9 repelling beads joined by 8 springs into a tree

Classical beads a to i move in three dimensions. Each of the springs ab, bc, bh, bi, cd, cf, cg, de has the energy r²/2, and each of the 36 pairs of beads adds 1/r, r being their distance. Springs can cross. Enclose the lowest energy E₀.

Bounds are rounded outwards (lower ones down, upper ones up), the best c down, and energies in other dimensions up. Unless stated otherwise, gaps come from the printed bounds.

For any w > 0, 1/r ≥ m(w) − wr²/2 with m = (3/2)w^(1/3), and equality at w = 1/r³. Giving each pair a weight w leaves Σ m(w) plus a quadratic form in the positions, with the matrix Ω = L − L(w), where L is the springs' graph Laplacian and L(w) that of the weights. So Ω ⪰ 0 proves E₀ ≥ Σ m(w).

Equal weights. The degrees are 1, 4, 4, 2, 1, 1, 1, 1, 1, and det(λ − L) = λ(λ − 1)³(λ⁵ − 13λ⁴ + 57λ³ − 97λ² + 55λ − 9). Its lowest nonzero root, 0.2825, must cover the eigenvalue 9w of L(w), so w = 0.03138 (rounded down) and E₀ ≥ 17.03.

Paths. There are 8, 13, 12, 3 pairs at graph distances D = 1, 2, 3, 4. Try w = c/D³. By Cauchy–Schwarz a pair's r² is at most D times the sum of r² along a shortest path, so it loads each spring there by c/D², shared equally among such paths. The loads, divided by c, are
bc: 1 + 6/4 + 10/9 + 3/16 = 3.7986
cd: 1 + 4/4 + 6/9 + 3/16 = 2.8542
cf cg: 1 + 3/4 + 4/9 = 2.1944
ab bh bi: 1 + 3/4 + 3/9 + 1/16 = 2.1458
de: 1 + 1/4 + 3/9 + 3/16 = 1.7708
Loads up to 1 keep Ω ⪰ 0, so c ≈ 0.2633. The unrounded c gives m ≈ 0.9614, 0.4807, 0.3205, 0.2403 and E₀ ≥ 18.50. Testing Ω directly allows c = 0.3902, for 21.10.

Free weights. E is convex in the Gram matrix of the beads, so its minimum in 8 dimensions is easy to find, and its unrounded distances give the best w, here rounded down.
pairs | D | r | w | m | r in 3D
ab bh bi | 1 | 1.302 | 0.453 | 1.1520 | 1.30
bc | 1 | 1.825 | 0.164 | 0.8211 | 1.83
cd | 1 | 1.527 | 0.28 | 0.9813 | 1.53
cf cg | 1 | 1.289 | 0.466 | 1.1629 | 1.29
de | 1 | 1.191 | 0.592 | 1.2595 | 1.19
ac ch ci | 2 | 2.739 | 0.0486 | 0.5474 | 2.75–2.76
ah ai hi | 2 | 1.924 | 0.14 | 0.7789 | 1.91
bd | 2 | 3.058 | 0.0349 | 0.4902 | 3.08
bf bg | 2 | 2.604 | 0.0566 | 0.5759 | 2.62
ce | 2 | 2.717 | 0.0498 | 0.5519 | 2.72
df dg | 2 | 2.135 | 0.102 | 0.7008 | 2.12
fg | 2 | 1.959 | 0.133 | 0.7657 | 1.95
ad dh di | 3 | 3.861 | 0.0173 | 0.3879 | 3.72–4.20
af ag fh fi gh gi | 3 | 3.408 | 0.0252 | 0.4398 | 3.21–3.79
be | 3 | 4.175 | 0.0137 | 0.3589 | 4.20
ef eg | 3 | 3.155 | 0.0318 | 0.4752 | 3.14
ae eh ei | 4 | 4.911 | 0.00844 | 0.3054 | 4.71–5.37
Ω has the diagonal 0.142, 2.315, 2.428, 0.837, 0.256, 0.135, 0.135, 0.142, 0.142, and exact elimination finds only the positive pivots 0.142, 0.212, 0.424, 0.380, 0.001, 0.001, 0.0008, 0.001. So E₀ ≥ 23.211. Weights of 14 digits (<0.01 s) give 23.229, and with the best of 150 descents in 3D,
23.229 ≤ E₀ ≤ 23.253.

Relative to the upper bound, the gap is 27% with equal weights, 20% with paths, 9.3% with the best c and 0.10% with free weights. The relaxed optimum spans 5 dimensions (numerically), with Σx² = 25.1, 4.43, 1.92, 1.85, 1.85 along its principal axes. The trial has Σx² = 25.7, 6.02, 3.73. Of the gap, from unrounded values, 0.3% is the quadratic form Ω, and the tangents lose 99.7%, led by the rows of af (65.4%), ad (17.1%) and ae (15.3%). The best energies found in 1D (29.609) and in 2D (23.596) obey the same bound.